Lower bounds from smaller clusters, for charges (+3, +4, −3, −3) of masses (2, 1.5, 1.5, 1)

Four point charges move in continuous three-dimensional space, with H = Σ pᵢ²/2mᵢ + Σᵢ<ⱼ qᵢqⱼ/rᵢⱼ and ħ = 1. Particles 1 to 4 have charges +3, +4, −3, −3 and masses 2, 1.5, 1.5, 1. E is the bottom of the spectrum, at zero total momentum. Labels such as 13 name groups of particles. Bound E by splitting H.

Bounds are rounded outwards (lower ones down, upper ones up), with each ν in the sums over pairs rounded down. Gaps, and percentages of them, come from the printed numbers.

If H is split into pieces, E is at least the sum of their ground energies. An attraction −g/r with kinetic energy νk²/2, where the momentum k is conjugate to the separation, has the ground energy −g²/(2ν). An isolated pair has ν = 1/mᵢ + 1/mⱼ:
attracting pairs | g | ν | energy alone
13 | 9 | 7/6 | −243/7
14 | 9 | 1.5 | −27
23 | 12 | 4/3 | −54
24 | 12 | 5/3 | −43.2

Drop the repulsions (12, 34) and divide each particle's kinetic energy equally among its attractions. Rounded down, the pairs get ν₁₃ = 7/12; ν₁₄ = 0.75; ν₂₃ = 2/3; ν₂₄ = 5/6, so E ≥ −½[81/(7/12) + 81/0.75 + 144/(2/3) + 144/(5/6)] ≥ −317.83. Better, particle 1 gives 0.62 to 13 and 0.38 to 14; 2 gives 0.66 to 23 and 0.34 to 24; 3 gives 0.45 to 13 and 0.55 to 23; 4 gives 0.42 to 14 and 0.58 to 24. Then ν₁₃ = ν₁₄ = 0.61; ν₂₃ = ν₂₄ = 0.8066, and E ≥ −½[2 × 81/0.61 + 2 × 144/0.8066] ≥ −311.32.

At zero total momentum p₁ can be eliminated, and any combination Σcₙpₙ with cⱼ − cᵢ = 1 (and c₁ = 0) is conjugate to the separation of i and j. A semidefinite program picks
k₁₃ = 0.62p₂ + p₃ + 0.43p₄, ν₁₃ = 0.836
k₁₄ = 0.49p₂ + 0.34p₃ + p₄, ν₁₄ = 0.938
k₂₃ = −0.58p₂ + 0.42p₃ − 0.19p₄, ν₂₃ = 1.072
k₂₄ = −0.46p₂ − 0.15p₃ + 0.54p₄, ν₂₄ = 1.218
To three decimals, Σνk² is 1.165p₂² + 1.161p₃² + 1.486p₄² + 0.995p₂·p₃ + 0.996p₂·p₄ + 0.988p₃·p₄, and twice the kinetic energy is 1.167p₂² + 1.167p₃² + 1.5p₄² + p₂·p₃ + p₂·p₄ + p₃·p₄. Unrounded, the latter minus the former is positive semidefinite. So E ≥ −½[81/0.836 + 81/0.938 + 144/1.072 + 144/1.218] ≥ −217.90.

A triple can also keep part of a repulsion. Each takes a positive part of the kinetic form, which fixes its three ν (rounded here, with their shares of the isolated values; the rest of each is spent in triples that lack that pair). Its energy is at least inf (hφ)/φ for its Hamiltonian h and any φ > 0 (Barta). Here log φ is a polynomial of 255 terms in compactified distances, and Bernstein expansions verify the infimum. With optimized shares:
134: potential −1.89/r₁₃ − 2.79/r₁₄ + 2.16/r₃₄, with ν₁₃ = 0.2651 (23%), ν₁₄ = 0.4220 (28%), ν₃₄ = 0.0441 (2.6%). Its pair 14 alone would have −9.223, and the triple is above −9.515.
234: potential −5.76/r₂₃ − 7.2/r₂₄ + 6.84/r₃₄, with ν₂₃ = 0.6344 (48%), ν₂₄ = 0.8950 (54%), ν₃₄ = 0.1523 (9.1%). Its pair 24 alone would have −28.96, and the triple is above −29.375.
123: potential −7.11/r₁₃ − 6.24/r₂₃ + 7.08/r₁₂, with ν₁₃ = 0.8477 (73%), ν₂₃ = 0.6842 (51%), ν₁₂ = 0.1433 (12%). Its pair 13 alone would have −29.82, and the triple is above −30.997.
124: potential −6.21/r₁₄ − 4.8/r₂₄ + 4.92/r₁₂, with ν₁₄ = 0.9745 (65%), ν₂₄ = 0.7235 (43%), ν₁₂ = 0.0742 (6.4%). Its pair 14 alone would have −19.79, and the triple is above −22.007.
So E ≥ −9.515 − 29.375 − 30.997 − 22.007 ≥ −91.90.

From above, 200 correlated Gaussians give E ≤ −82.70, in ball arithmetic. Relative to that energy:
pieces | E ≥ | gap | seconds
pairs, equal shares | −317.83 | 284% | –
pairs, tuned shares | −311.32 | 276% | –
pairs, mixed momenta | −217.90 | 163% | 0.03
triples | −91.90 | 11% | 59
Thus −91.90 ≤ E ≤ −82.70, from the row for triples. Triples close 93% of the gap that pairs leave.

The rest is uncertified. The triples' own trial energies add up to −91.42, so up to about 5.2% of their gap comes from bounding them, and the rest from the splitting. With the repulsions dropped, the best triples would give about −211. In the Gaussian state the repulsion is 37.6 (12) and 30.0 (34), or 50% of the pairs' gap of 135.20. Each triple's mean in that state exceeds its bound. The last column is the loss, relative to |E|, of the best splitting without that triple and its copies.
triple | mean | excess, over all copies | loss without it
134 | −7.835 | 1.680 | 3.3%
234 | −26.283 | 3.092 | 27%
123 | −28.769 | 2.228 | 29%
124 | −19.818 | 2.189 | 21%

The relaxations' optimal ⟨1/r⟩, beside the Gaussian state's:
pairs | coupling | pairs' optimum | triples' optimum | Gaussians
12 | +12 | dropped | 3.2 | 3.13
13 | −9 | 10.8 | 5.8 | 4.62
14 | −9 | 9.59 | 5.3 | 5.06
23 | −12 | 11.2 | 6.9 | 7.38
24 | −12 | 9.85 | 5.6 | 4.77
34 | +9 | dropped | 3.1 | 3.33